Two fermions and an impurity in a one-dimensional trap

Two identical fermions A of mass 2 and an atom B of mass 1 move on a continuous line, each in a harmonic trap with ħ = ω = 1. Pairs repel by gδ(x − x′), with g(AB) = 10. E is the lowest level of odd parity of the internal motion, without the centre of mass's ½.

Bounds are rounded outwards (lower ones down, upper ones up). Gaps come from the printed numbers.

In mass-scaled coordinates this is a plane oscillator, where a pair of reduced mass μ makes a δ line of strength γ = g√μ: 10√(2/3) = 8.1650 for AB. Each ordering fills a wedge of angle φ, with cos²φ = 1 × (2/3)/2² = 1/6 (65.905°) for AAB and cos²φ = (2/3) × (2/3)/1² = 4/9 (48.190°) for ABA. Free levels are 2, 4, 4, 6, 6, 6, 8, 8, …, and hard cores on all three pairs give 1 + 180°/65.905° in AAB, so 2 ≤ E ≤ 3.732.

In the free state with (0, 1) quanta along and across AA, √π V = 2 × 8.1650 × 5/6 ≈ 13.608, so first order estimates 2 + 13.608/√π = 9.677, beyond even the hard-core value.

Weinstein weakens each line by letting it act on only n Hermite modes. With G their free resolvent, each negative eigenvalue of 1/γ + G(ε) is a level lifted above ε. Take ε = 3.45 and the mode x exp(−x²/2), which leaves 1.95 for the motion across. On one line G = Γ(−0.725)/2Γ(−0.225) = 0.4262. Between lines whose directions differ by θ, √π G = Σⱼ C(2j, j) 4⁻ʲ cos²ʲ⁻¹θ (cos²θ − 2j sin²θ)/(2j + 2 − ε):
AB and the other AB, θ = 180° − 48.190°: −√(4/9) × [−1/1.45 − (1/3)/0.55 − (8/27)/2.55 − (130/729)/4.55 − (70/729)/6.55 + …], so the whole series gives G = 0.5549.
On the normalized difference of the AB modes, 1/γ + G = 0.1225 + 0.4262 − 0.5549 ≈ −0.0062. Of one free level under 3.45, none can stay, so E ≥ 3.45. At 3.5, 0.045 lifts zero of one, too few.

Rayleigh–Ritz with polynomials in each wedge's polar coordinates gives upper bounds. Gaps are relative to the shift from 2, about 1.60.
n | trial functions | lower | upper | gap | time
1 | hard cores | 3.45 | 3.74 | 18% | 40 ms
2 | 12 | 3.596 | 3.646 | 3.1% | 40 ms
4 | 40 | 3.60188 | 3.60238 | 0.031% | 50 ms
8 | 84 | 3.602290 | 3.602348 | 0.0036% | 70 ms
16 | 180 | 3.6023389 | 3.6023468 | 0.00049% | 0.13 s
32 | 288 | 3.6023455 | 3.6023468 | 8.1×10⁻⁵% | 0.29 s
So 3.6023455 ≤ E ≤ 3.6023468.

The same methods enclose the other low levels of this symmetry.
level | free | bounds (lower at n = 8) | all cores hard
second | 4 | [4.461525, 4.461539] | 1 + 180°/48.190° ≈ 4.735 in ABA
third | 4 | [5.57143, 5.57171] | 3 + 180°/65.905° ≈ 5.731 in AAB
fourth | 6 | [6.343082, 6.343087] | 1 + 360°/65.905° ≈ 6.462 in AAB
fifth | 6 | [6.435792, 6.435852] | 3 + 180°/48.190° ≈ 6.735 in ABA
sixth | 6 | [7.54321, 7.54406] | 5 + 180°/65.905° ≈ 7.731 in AAB

Scaling all couplings:
g(AB) | lower at n = 16 | upper
1 | 2.6112789 | 2.6112808
5 | 3.4339166 | 3.4339258
20 | 3.6732213 | 3.6732281
100 | 3.7206459 | 3.7206518